The vorticity at which a superconducting disc nucleates in a uniform field

The linearized Ginzburg–Landau operator H = (−i∇ − A)² acts on the continuum disc r < 1, with ∂ψ/∂r = 0 at r = 1. The field is B = 2, so A_φ = r. Which angular factor e^(imφ) has the lowest level E, and what is E?

Bounds are rounded outwards (lower ones down, upper ones up). Gaps come from the printed numbers.

The enclosed flux is Φ = r² quanta, and sector m has the potential (m − Φ)²/r². Since 0 ≤ Φ ≤ 1, any m < 0 or m > 1 has a higher potential everywhere than the nearer of those two, and can't be lowest. Put x = r² and write the radial function as r^|m| f(x). For f > 0 obeying the boundary conditions, a sector's lowest level lies within the range of Hf/f (Barta). When its numerator and denominator are expanded in x^j(1 − x)^(n − j), with n the larger degree, Hf/f is a weighted mean of the ratios of their coefficients. Numerical solutions suggest separating the sectors at 1.4.

m = 0: Hf = −4x f″ − 4f′ + x f, with f′(1) = 0.
  f = 1, f′ = 0,
  Hf/f = x.
The ratios are 0/1 ≈ 0.00, 1/1 ≈ 1.00, all below 1.4.

m = 1: Hf = −4x f″ − 8f′ − (2 − x)f, with f′(1) = −½f(1).
  f = 10 − 5x + x², f′ = −5 + 2x,
  Hf/f = (20 − 4x − 7x² + x³)/(10 − 5x + x²).
The ratios are 20/10 ≈ 2.00, 56/25 ≈ 2.24, 45/21 ≈ 2.14, 10/6 ≈ 1.67, all above 1.4.

So the ground state has m = 0. Polynomials fitted to flatten Hf/f about the numerical energies, checked exactly, for it and for m = 1, which lies about 1.51 higher:
degree | E ≥ | E ≤ | m = 1 level ≥ | ≤ | E's gap/splitting | seconds
3 | 0.4927 | 0.4968 | 1.993 | 2.007 | 0.0027 | 0.008
4 | 0.494728 | 0.494769 | 1.99976 | 2.00024 | 2.7e-5 | 0.01
6 | 0.494749278 | 0.494749308 | 1.99999983 | 2.00000017 | 2.0e-8 | 0.02

The candidate sectors' lowest levels are about 0.495 (m = 0) and 2.000 (m = 1). The commutator bound H ≥ B would claim 2, which is false here: it omits a boundary term.

The lowest sector as B is scaled:
factor | m | lower | upper
0.3 | 0 | 0.0449 | 0.0450
0.55 | 0 | 0.1507 | 0.1508
0.85 | 0 | 0.3585 | 0.3586
1 | 0 | 0.4947 | 0.4948
1.1 | 0 | 0.5972 | 0.5973